Beyond T2 with three-electron density matrices: BeF⁻, (8e, 7o)

The bond length is set to 1.44 Å. H is the Coulomb Hamiltonian of 8 electrons in the 7 natural orbitals of a ¹A₁ CASSCF/def2-SVP solution, with 3 inner orbitals (3 a₁) kept full. This finite model is defined by its integrals in double precision, and its lower bounds say nothing about the continuum.

Orbitals (C2v labels; main atomic weights; outer means beyond the valence shells):
1 (a₁): σ on F; F 2s 86%
2 (a₁): F 2pσ
3 (b₁), 4 (b₂): F 2pπ
5 (b₁), 6 (b₂): partly outer F pπ
7 (a₁): partly outer F pσ

The determinant Φ with occupations |2222000⟩ lies at −114.0017 hartree. E is H's lowest singlet eigenvalue, in millihartree (mEh) from there, and −E will be called the correlation energy. How much of the gap that the two-electron conditions leave do the four three-electron conditions close, and which of them matter?

Energy bounds are rounded outwards (lower ones down, upper ones up). The gaps and percentages that follow come from the printed numbers.

⟨H⟩ is linear in the one- and two-electron density matrices (the moments), so its minimum under conditions that every state obeys is a lower bound, here certified in interval arithmetic. The minimizing moments are called the optimum. With annihilators a, occupations n = a†a and their total N, ⟨B†B⟩ ≥ 0 for any linear combination B of monomials aa (D), a†a† (Q) or a†a (G). For aaa (T1) or a†aa (T2), the three-electron terms cancel in ⟨B†B + BB†⟩ ≥ 0. The moments are spin-invariant, and obey the sum rules ⟨X(N − 8)⟩ = ⟨XS_z⟩ = 0 for X = 1 or a†a.

Full CI (142 ¹A₁ functions) gives a state Ψ with the leading weights |2222000⟩ 0.973, |2211110⟩ 0.0056, |2112101⟩ 0.0052, |2121011⟩ 0.0052, |2202200⟩ 0.0032, |2220020⟩ 0.0032. Ψ proves E ≤ −96.3633 and is numerically exact, so a lower bound's gap to that is its own slack. With two-electron moments alone:
conditions | E ≥ | gap | gap over −E | seconds
DQG | −98.214 | 1.8507 | 1.9% | 0.1
DQG+T1 | −97.869 | 1.5057 | 1.6% | 0.2
DQG+T1+T2 | −96.5490 | 0.1857 | 0.19% | 1

T1 and T2 each ask only that a sum of two squares be positive. With three-electron moments as further unknowns, each square can be held positive alone: ⟨B†B⟩ ≥ 0 for B of type aaa (D3) and a†a†a† (Q3), which add up to T1, and a†aa (E3) and a†a†a (F3), which add up to T2. The sum rules, now also with X = a†a†aa, tie the 56 electron triples to the 28 pairs. The unknowns grow from 209 to 2,027, and the new conditions are matrices of these sizes, by spatial symmetry.
operators | a₁ | a₂ | b₁ | b₂
D3, Q3, spin 1/2 | 32 | 24 | 28 | 28
D3, Q3, spin 3/2 | 7 | 12 | 8 | 8
E3, F3, spin 1/2 | 99 | 72 | 86 | 86
E3, F3, spin 3/2 | 39 | 36 | 36 | 36

Each line below adds some of them to DQG+T1+T2. An eigenvalue is the least value of a condition's mean square over B with coefficients of norm 1, and the last column has those below −10⁻⁵ of the conditions left out, at the optimum found. That optimum is uncertified. Its three-electron moments do not enter ⟨H⟩ and need not be unique, so one violated inequality can sometimes be mended at no cost, even where the whole condition cannot.
added | E ≥ | gap over −E | share of the DQG+T1+T2 gap closed | seconds | eigenvalues
D3 and Q3 | −96.5488 | 0.19% | 0.1% | 9.8 | E3 −0.0011, F3 −0.0012
E3 | −96.3784 | 0.016% | 92% | 11 | Q3 −0.00007, F3 −0.00013
F3 | −96.3682 | 0.0051% | 97% | 13 | E3 −0.00002
E3 and F3 | −96.3669 | 0.0037% | 98% | 13 | –
all four | −96.3669 | 0.0037% | 98% | 14 | –

With D3 and Q3, the optimum violates F3, for example on orbitals 1 [σ on F] and 5, 6 [partly outer F pπ]. Take B₁ = a†₅↑a†₆↑a₁↓, B₂ = a†₁↑a†₆↑a₅↓ and B₃ = a†₁↑a†₅↑a₆↓.
rounded mean of | Ψ | optimum
B₁†B₁ = n₁↓(1−n₅↑)(1−n₆↑) = n₁↓ − n₁↓n₅↑ − n₁↓n₆↑ + n₁↓n₅↑n₆↑ | 0.98273 | 0.98258
B₂†B₂ = (1−n₁↑)n₅↓(1−n₆↑) | 0.00008 | 0.00005
B₃†B₃ = (1−n₁↑)(1−n₅↑)n₆↓ | 0.00008 | 0.00005
B₁†B₂ = −(1−n₆↑)a†₁↑a†₁↓a₅↓a₅↑ | 0.00852 | 0.00859
B₁†B₃ = (1−n₅↑)a†₁↑a†₁↓a₆↓a₆↑ | −0.00852 | −0.00859
B₂†B₃ = −(1−n₁↑)a†₅↑a†₅↓a₆↓a₆↑ | −0.00008 | 0.00000
For B = B₁ − 38B₂ + 38B₃, the last column gives ⟨B†B⟩ = 0.98258 + 1444×0.00005 + 1444×0.00005 − 76×0.00859 − 76×0.00859 − 2888×0.00000 = −0.17870, against 0.14977 in Ψ. T2 lets this pass, because the optimum's ⟨BB†⟩ is about 23, which makes up for it. Imposing this 3×3 block alone gains next to nothing.

The optima can be compared with Ψ. In this selection, n with no arrow counts both spins, and S is an orbital's spin.
rounded mean of | Ψ | all four | DQG+T1+T2 | DQG
n₁ | 1.999 | 1.999 | 1.999 | 1.999
n₂, n₃, n₄ | 1.982 | 1.982 | 1.982 | 1.981
n₅, n₆ | 0.018 | 0.018 | 0.019 | 0.019
n₇ | 0.018 | 0.018 | 0.018 | 0.019
a†₅↑a†₅↓a₃↓a₃↑ | −0.058 | −0.058 | −0.058 | −0.058
a†₇↑a†₇↓a₂↓a₂↑ | −0.058 | −0.058 | −0.058 | −0.058
a†₇↑a†₇↓a₃↓a₃↑ | −0.009 | −0.009 | −0.009 | −0.008
S₃·S₅ | −0.008 | −0.008 | −0.008 | −0.008
S₂·S₇ | −0.007 | −0.007 | −0.007 | −0.008

So −96.3669 ≤ E ≤ −96.3633. The three-electron conditions divide the gap by about 0.1857/0.0036 = 52, for 14 times the run time.